Squares of differential operators for a quartic dispersion

(a) On the line, with p = −i d/dx, let H = p⁴ + px²p + 6x². Enclose E₀, the infimum of ⟨H⟩.
(b) As in (a), with H = p⁴ + 4px²p + 6x².

Bounds are rounded outwards (lower ones down, upper ones up). Gaps and percentages come from the rounded numbers as printed.

(a) H is real, so take ψ real. Products are reduced by parts: ∫fψψ′ = −½∫f′ψ², ∫fψ′ψ″ = −½∫f′ψ′² and ∫fψψ″ = ∫(½f″ψ² − fψ′²).

The squares
  ‖ψ″ + (3/4)ψ‖² = ⟨p⁴ − (3/2)p² + 9/16⟩
  ‖xψ′‖² = ⟨px²p⟩
  (3/2)‖ψ′ + 2xψ‖² = ⟨(3/2)p² + 6x² − 3⟩
add up to ⟨H − 39/16⟩, so E₀ ≥ 39/16 > 2.437.

Mixing xψ′ into the squares does better:
  ‖ψ″ + xψ′ + (4/3)ψ‖² = ⟨p⁴ + px²p − (11/3)p² + 4/9⟩
  (11/3)‖ψ′ + (14/11)xψ‖² = ⟨(11/3)p² + (196/33)x² − 14/3⟩
  (2/33)‖xψ‖² = ⟨(2/33)x²⟩
These add up to ⟨H − 38/9⟩, so E₀ ≥ 38/9 > 4.222.

The state e^(−2x²/3) has ⟨p⁴⟩ = 4/3, ⟨px²p⟩ = 3/4 and ⟨x²⟩ = 3/8, so E₀ ≤ 4/3 + 3/4 + 9/4 = 13/3 < 4.334.

So 4.222 ≤ E₀ ≤ 4.334, a gap of 2.9% of the height above the least value of H's Weyl symbol (3.81). Numerically (uncertified) E₀ ≈ 4.3136. On the same scale the lower bounds 2.437 and 4.222 miss it by 49% and 2.4%, and the upper by 0.54%.

(b) The squares
  ‖ψ″ + (3/4)ψ‖² = ⟨p⁴ − (3/2)p² + 9/16⟩
  4‖xψ′‖² = ⟨4px²p⟩
  (3/2)‖ψ′ + 2xψ‖² = ⟨(3/2)p² + 6x² − 3⟩
add up to ⟨H − 39/16⟩, so E₀ ≥ 39/16 > 2.43.

Mixing xψ′ into the squares does better:
  ‖ψ″ + 2xψ′ + (19/12)ψ‖² = ⟨p⁴ + 4px²p − (31/6)p² − 95/144⟩
  (31/6)‖ψ′ + (33/31)xψ‖² = ⟨(31/6)p² + (363/62)x² − 11/2⟩
  (9/62)‖xψ‖² = ⟨(9/62)x²⟩
These add up to ⟨H − 887/144⟩, so E₀ ≥ 887/144 > 6.15.

The state e^(−2x²/3) has ⟨p⁴⟩ = 4/3, ⟨px²p⟩ = 3/4 and ⟨x²⟩ = 3/8, so E₀ ≤ 4/3 + 3 + 9/4 = 79/12 < 6.59.

So 6.15 ≤ E₀ ≤ 6.59, a gap of 9.8% of the height above the least value of H's Weyl symbol (4.48). Numerically (uncertified) E₀ ≈ 6.475. On the same scale the lower bounds 2.43 and 6.15 miss it by 90% and 7.3%, and the upper by 2.6%.